Casimir bounds for a Heisenberg magnet in a field on the complete bipartite graph of 2 + 4 sites

Site i has spin sᵢ and spin vector Sᵢ (ħ = 1). Enclose the lowest eigenvalue E₀ of
  (a) H = S₁·S₃ + S₁·S₄ + S₁·S₅ + S₁·S₆ + S₂·S₃ + S₂·S₄ + S₂·S₅ + S₂·S₆ − 10Σᵢ Sᵢᶻ, with all spins 5/2
  (b) H = S₁·S₃ + S₁·S₄ + S₁·S₅ + S₁·S₆ + S₂·S₃ + S₂·S₄ + S₂·S₅ + S₂·S₆ − 5Σᵢ Sᵢᶻ, with all spins 3/2

(a) Giving each term its own lowest eigenvalue, E₀ ≥ −220. Larger blocks can do better, and the addition of angular momenta solves some of them.

Two groups of sites whose spins add up to p and q have, at total spin S, a scalar product of at least [S(S+1) − p(p+1) − q(q+1)]/2. When a block's field μ equals one of its allowed values of S, S(S+1)/2 − μS is least there. Allowing single bonds to take shares of the field, write H as the sum of the left sides in
  5(−S₃ᶻ) ≥ −25/2
  5(−S₄ᶻ) ≥ −25/2
  6(−S₅ᶻ) ≥ −15
  4(−S₆ᶻ) ≥ −10
  S₁·S₃ − 2(S₁ + S₃)ᶻ ≥ (6 − 2·(35/4))/2 − 4 = −39/4
  S₁·S₄ − 3(S₁ + S₄)ᶻ ≥ (12 − 2·(35/4))/2 − 9 = −47/4
  S₁·S₅ − 2(S₁ + S₅)ᶻ ≥ −39/4
  S₁·S₆ − 3(S₁ + S₆)ᶻ ≥ −47/4
  S₂·S₃ − 3(S₂ + S₃)ᶻ ≥ −47/4
  S₂·S₄ − 2(S₂ + S₄)ᶻ ≥ −39/4
  S₂·S₅ − 2(S₂ + S₅)ᶻ ≥ −39/4
  S₂·S₆ − 3(S₂ + S₆)ᶻ ≥ −47/4
The shared terms add up: −5 − 1·2 − 1·3 = −10 for S₃ᶻ; −5 − 1·3 − 1·2 = −10 for S₄ᶻ; −6 − 1·2 − 1·2 = −10 for S₅ᶻ; −4 − 1·3 − 1·3 = −10 for S₆ᶻ; −1·2 − 1·3 − 1·2 − 1·3 = −10 for S₁ᶻ; −1·3 − 1·2 − 1·2 − 1·3 = −10 for S₂ᶻ. So E₀ ≥ −136.

Allowing stars (a site with some of its neighbours), write H as the sum of the left sides in
  S₁·(S₃ + S₅) − (11/2)(S₁ + S₃ + S₅)ᶻ ≥ (143/4 − 35/4 − 30)/2 − 121/4 = −127/4
  S₁·(S₄ + S₆) − (9/2)(S₁ + S₄ + S₆)ᶻ ≥ (99/4 − 35/4 − 30)/2 − 81/4 = −109/4
  S₂·(S₃ + S₅) − (9/2)(S₂ + S₃ + S₅)ᶻ ≥ −109/4
  S₂·(S₄ + S₆) − (11/2)(S₂ + S₄ + S₆)ᶻ ≥ −127/4
Here −1·(11/2) − 1·(9/2) = −10 for S₁ᶻ, S₃ᶻ, S₅ᶻ; −1·(9/2) − 1·(11/2) = −10 for S₄ᶻ, S₆ᶻ, S₂ᶻ. So E₀ ≥ −118.

Allowing bipartite blocks (two groups with every bond between them), write H as the sum of the left sides in
  (S₁ + S₂)·(S₃ + S₄ + S₅ + S₆) − 10(S₁ + S₂ + S₃ + S₄ + S₅ + S₆)ᶻ ≥ (110 − 30 − 110)/2 − 100 = −115
Here −1·10 = −10 for S₁ᶻ, S₂ᶻ, S₃ᶻ, S₄ᶻ, S₅ᶻ, S₆ᶻ. So E₀ ≥ −115.

For an upper bound, take the state with
  S₃ + S₄ + S₅ + S₆ (spin 10) and S₁ + S₂ (spin 5) coupled to spin 9 up, with scalar product −25 and ⟨S₁ᶻ⟩ = ⟨S₂ᶻ⟩ = 1/4, ⟨S₃ᶻ⟩ = ⟨S₄ᶻ⟩ = ⟨S₅ᶻ⟩ = ⟨S₆ᶻ⟩ = 17/8
In a group of sites at its largest spin p, Sᵢ acts as sᵢ/p times the group's spin, and an inner bond gives sᵢsⱼ. The moments follow from a rule: if spins p and q are coupled to total spin S with Sᶻ = S, the first has the mean z component [S(S+1) + p(p+1) − q(q+1)]/(2S + 2). This gives ⟨H⟩ = −25/8 − 25/8 − 25/8 − 25/8 − 25/8 − 25/8 − 25/8 − 25/8 − 10·9 = −115. The bounds meet, so E₀ = −115.

(b) Term by term, E₀ ≥ −75.

Allowing single bonds to take shares of the field, write H as the sum of the left sides in
  2(−S₃ᶻ) ≥ −3
  2(−S₄ᶻ) ≥ −3
  3(−S₅ᶻ) ≥ −9/2
  3(−S₆ᶻ) ≥ −9/2
  S₁·S₃ − (S₁ + S₃)ᶻ ≥ (2 − 2·(15/4))/2 − 1 = −15/4
  S₁·S₄ − 2(S₁ + S₄)ᶻ ≥ (6 − 2·(15/4))/2 − 4 = −19/4
  S₁·S₅ − (S₁ + S₅)ᶻ ≥ −15/4
  S₁·S₆ − (S₁ + S₆)ᶻ ≥ −15/4
  S₂·S₃ − 2(S₂ + S₃)ᶻ ≥ −19/4
  S₂·S₄ − (S₂ + S₄)ᶻ ≥ −15/4
  S₂·S₅ − (S₂ + S₅)ᶻ ≥ −15/4
  S₂·S₆ − (S₂ + S₆)ᶻ ≥ −15/4
Here −2 − 1 − 1·2 = −5 for S₃ᶻ; −2 − 1·2 − 1 = −5 for S₄ᶻ; −3 − 1 − 1 = −5 for S₅ᶻ, S₆ᶻ; −1 − 1·2 − 1 − 1 = −5 for S₁ᶻ; −1·2 − 1 − 1 − 1 = −5 for S₂ᶻ. So E₀ ≥ −47.

Allowing stars, write H as the sum of the left sides in
  S₁·(S₃ + S₅) − (5/2)(S₁ + S₃ + S₅)ᶻ ≥ (35/4 − 15/4 − 12)/2 − 25/4 = −39/4
  S₁·(S₄ + S₆) − (5/2)(S₁ + S₄ + S₆)ᶻ ≥ −39/4
  S₂·(S₃ + S₄) − (5/2)(S₂ + S₃ + S₄)ᶻ ≥ −39/4
  S₂·(S₅ + S₆) − (5/2)(S₂ + S₅ + S₆)ᶻ ≥ −39/4
Here −1·(5/2) − 1·(5/2) = −5 for S₁ᶻ, S₃ᶻ, S₅ᶻ, S₄ᶻ, S₆ᶻ, S₂ᶻ. So E₀ ≥ −39.

Allowing bipartite blocks, write H as the sum of the left sides in
  (S₁ + S₂)·(S₃ + S₄ + S₅ + S₆) − 5(S₁ + S₂ + S₃ + S₄ + S₅ + S₆)ᶻ ≥ (30 − 12 − 42)/2 − 25 = −37
Here −1·5 = −5 for S₁ᶻ, S₂ᶻ, S₃ᶻ, S₄ᶻ, S₅ᶻ, S₆ᶻ. So E₀ ≥ −37.

For an upper bound, take the state with
  S₃ + S₄ + S₅ + S₆ (spin 6) and S₁ + S₂ (spin 3) coupled to spin 4 up, with scalar product −17 and ⟨S₁ᶻ⟩ = ⟨S₂ᶻ⟩ = −1/2, ⟨S₃ᶻ⟩ = ⟨S₄ᶻ⟩ = ⟨S₅ᶻ⟩ = ⟨S₆ᶻ⟩ = 5/4
This gives ⟨H⟩ = −17/8 − 17/8 − 17/8 − 17/8 − 17/8 − 17/8 − 17/8 − 17/8 − 5·4 = −37. The bounds meet, so E₀ = −37.